An acceptor in a cubic valence band under uniaxial strain

The Luttinger parameters are γ₁ = 1, γ₂ = 0.2 and γ₃ = 0.4. With spin-3/2 matrices J, in effective atomic units, H = 0.75p² − 0.2Σ_a p_a²J_a² − 0.4Σ_(a<b) p_ap_b(J_aJ_b + J_bJ_a) + 0.25J_z² − 1/r. Enclose E, the lowest level with F_z = L_z + J_z ≡ 3/2 mod 4 and even parity, in the 3D continuum.

Bounds, including intermediate ones, are rounded outwards (lower ones down, upper ones up). Gaps and percentages come from the printed numbers.

The bands' inverse masses are 0.6 and 1.4 along [001], and 0.2 and 1.8 along [111]. At p = 0 the states J_z = 3/2, 1/2, −1/2, −3/2 have energies 0.5625, 0.0625, 0.0625 and 0.5625, so the lowest edge is E₀ = 0.0625. The kinetic energy is ½p·Gp for a 12×12 matrix G, whose symmetric choice has eigenvalues −0.3211 (×4), 1.121 (×4), 1.8 (×2) and 2.6 (×2). The momenta commute, so −0.07iε_abc J_c + 0.27iε_abc J_c³ can be added to G_ab for free, which makes them 0.1920 (×4), 0.2043 (×4), 1.39875 (×2) and 3.80875 (×2).

The kinetic energy is at least 0.0955p², and the sector's lowest Coulomb level has n = 1, so E ≥ −1/(2·0.191·1²) + 0.0625 ≥ −2.5554. From above, the trial function e^(−λr) with nℓ, m, spin = 1s, 0, 3/2 has ⟨H⟩ = 0.5λ² − λ + 0.5625, and λ = 1 gives E ≤ 0.0625.

To prove E ≥ ε, show that H − ε has no negative eigenvalue. For a share t of the kinetic energy, write H − ε = [t(p² + λ²)/2 − 1/r] + W. The bracket is diagonal in the Sturmians, which are Coulomb functions with the common exponent λ and ⟨1/r⟩ = 1. Its entries are tλn − 1, with n = radial nodes + ℓ + 1, so only the first few are negative. W is a sum of squares ‖Xψ‖². Projecting each Xψ on a few Sturmians can only lower it, and leaves a finite matrix (Bazley–Fox).

Take t = 0.19, λ = 3.6 and ε = −1.1688, so that W = ½p·(G − 0.19)p + diag(0.5001, 0.0001, 0.0001, 0.5001). Drop the last term, which is positive. Let c₁ to c₈ be ψ's coefficients on (nℓ, m, spin) = (1s, 0, 3/2), (2s, 0, 3/2), (3s, 0, 3/2), (3d, 2, −1/2), (3d, 1, 1/2), (3d, 0, 3/2), (3d, −1, −3/2), (3d, −2, −1/2). The bracket is nonnegative on all others, and on these it gives
  −0.316c₁² + 0.368c₂² + 1.052c₃² + 1.052c₄² + 1.052c₅² + 1.052c₆² + 1.052c₇² + 1.052c₈².
Projected on n ≤ 2, the term in p·(G − t)p adds
  1.094(c₁ − (√3/3)c₃ + (40√3/81)c₄ − 1.140c₅ + (40√6/243)c₆ − (40√3/243)c₈)²
  + 0.2958(c₄ − 0.07551c₅ + 1.307c₆ + 0.9017c₈)²
  + 0.2152(c₅ + 1.267c₆ − 1.449c₇ − 1.559c₈)²
  + 0.06948(c₆ − 0.7397c₇ − 0.7542c₈)²
  + 0.06272(c₇ + 1.514c₈)²
  + 0.06480(c₈)².
The sum has the diagonal 0.778, 0.368, 1.42, 2.15, 2.69, 2.15, 1.60, 2.15. Eliminating c₈ down to c₁ gives the pivots 2.15, 1.43, 2.02, 2.56, 1.50, 1.17, 0.368, 0.0026. With no negative pivots, E ≥ −1.1688.

Now every square is projected on n ≤ N + 1 and ℓ ≤ max ℓ + 1. The upper bound is Rayleigh–Ritz's on n ≤ N, with its own λ, and both are checked in interval arithmetic.
N | max ℓ | functions | λ | t | lower | upper | gap/binding | seconds, given λ
1 | 0 | 1 | 3.5 | 0.17 | −1.04 | 0.07 | 2.1 | 0.08
2 | 1 | 2 | 3 | 0.19 | −0.86 | 0.07 | 1.8 | 0.08
3 | 2 | 8 | 3 | 0.15 | −0.66 | −0.388 | 0.52 | 0.09
5 | 4 | 29 | 2.5 | 0.18 | −0.521 | −0.442 | 0.15 | 0.1
7 | 5 | 59 | 2.5 | 0.17 | −0.489 | −0.449 | 0.076 | 0.1
10 | 6 | 156 | 4 | 0.066 | −0.4691 | −0.4593 | 0.019 | 0.2
14 | 7 | 268 | 5 | 0.042 | −0.4641 | −0.4603 | 0.0073 | 0.4
20 | 8 | 640 | 6 | 0.029 | −0.46202 | −0.46117 | 0.0016 | 2
The binding energy obeys 0.52367 ≤ E₀ − E ≤ 0.52452, and relative gaps use its lower end. The earlier lower bounds fall short of the best upper one by 400% (G's least eigenvalue) and 135% (the worked projection).

Keeping only the lowest angular momenta, at N = 14 and the same λ, with t searched afresh:
max ℓ | its weight in ψ at N = 20 (uncertified) | lower | upper
0 | 0.6710 | −0.95 | 0.07
2 | 0.3116 | −0.549 | −0.417
4 | 0.0147 | −0.472 | −0.451

The best Ritz function's moments (uncertified), with the first trial's in brackets, are ⟨1/r⟩ ≈ 1.74 (1.00), ⟨r⟩ ≈ 0.974 (1.50), ⟨p²⟩ ≈ 5.37 (1.00), ⟨J_z⟩ ≈ 1.07 (1.50) and ⟨J_z²⟩ ≈ 1.63 (2.25).

Other levels, bounded the same way:
sector | level | lower | upper | level − E ≥ | ≤
F_z ≡ 1/2 mod 4, even | 1 | −0.7493 | −0.7475 | −0.2882 | −0.2854
F_z ≡ 3/2 mod 4, odd | 1 | −0.14728 | −0.14712 | 0.31389 | 0.31490
F_z ≡ 1/2 mod 4, odd | 1 | −0.15154 | −0.15135 | 0.30963 | 0.31067

Varying the coefficient of J_z²:
coefficient of J_z² | E₀ | binding at least | at most
0 | 0 | 0.8960 | 0.8980
0.125 | 0.03125 | 0.7032 | 0.7056
0.25 | 0.0625 | 0.52367 | 0.52452
0.5 | 0.125 | 0.2142 | 0.2215
1 | 0.25 | 0.06668 | 0.06685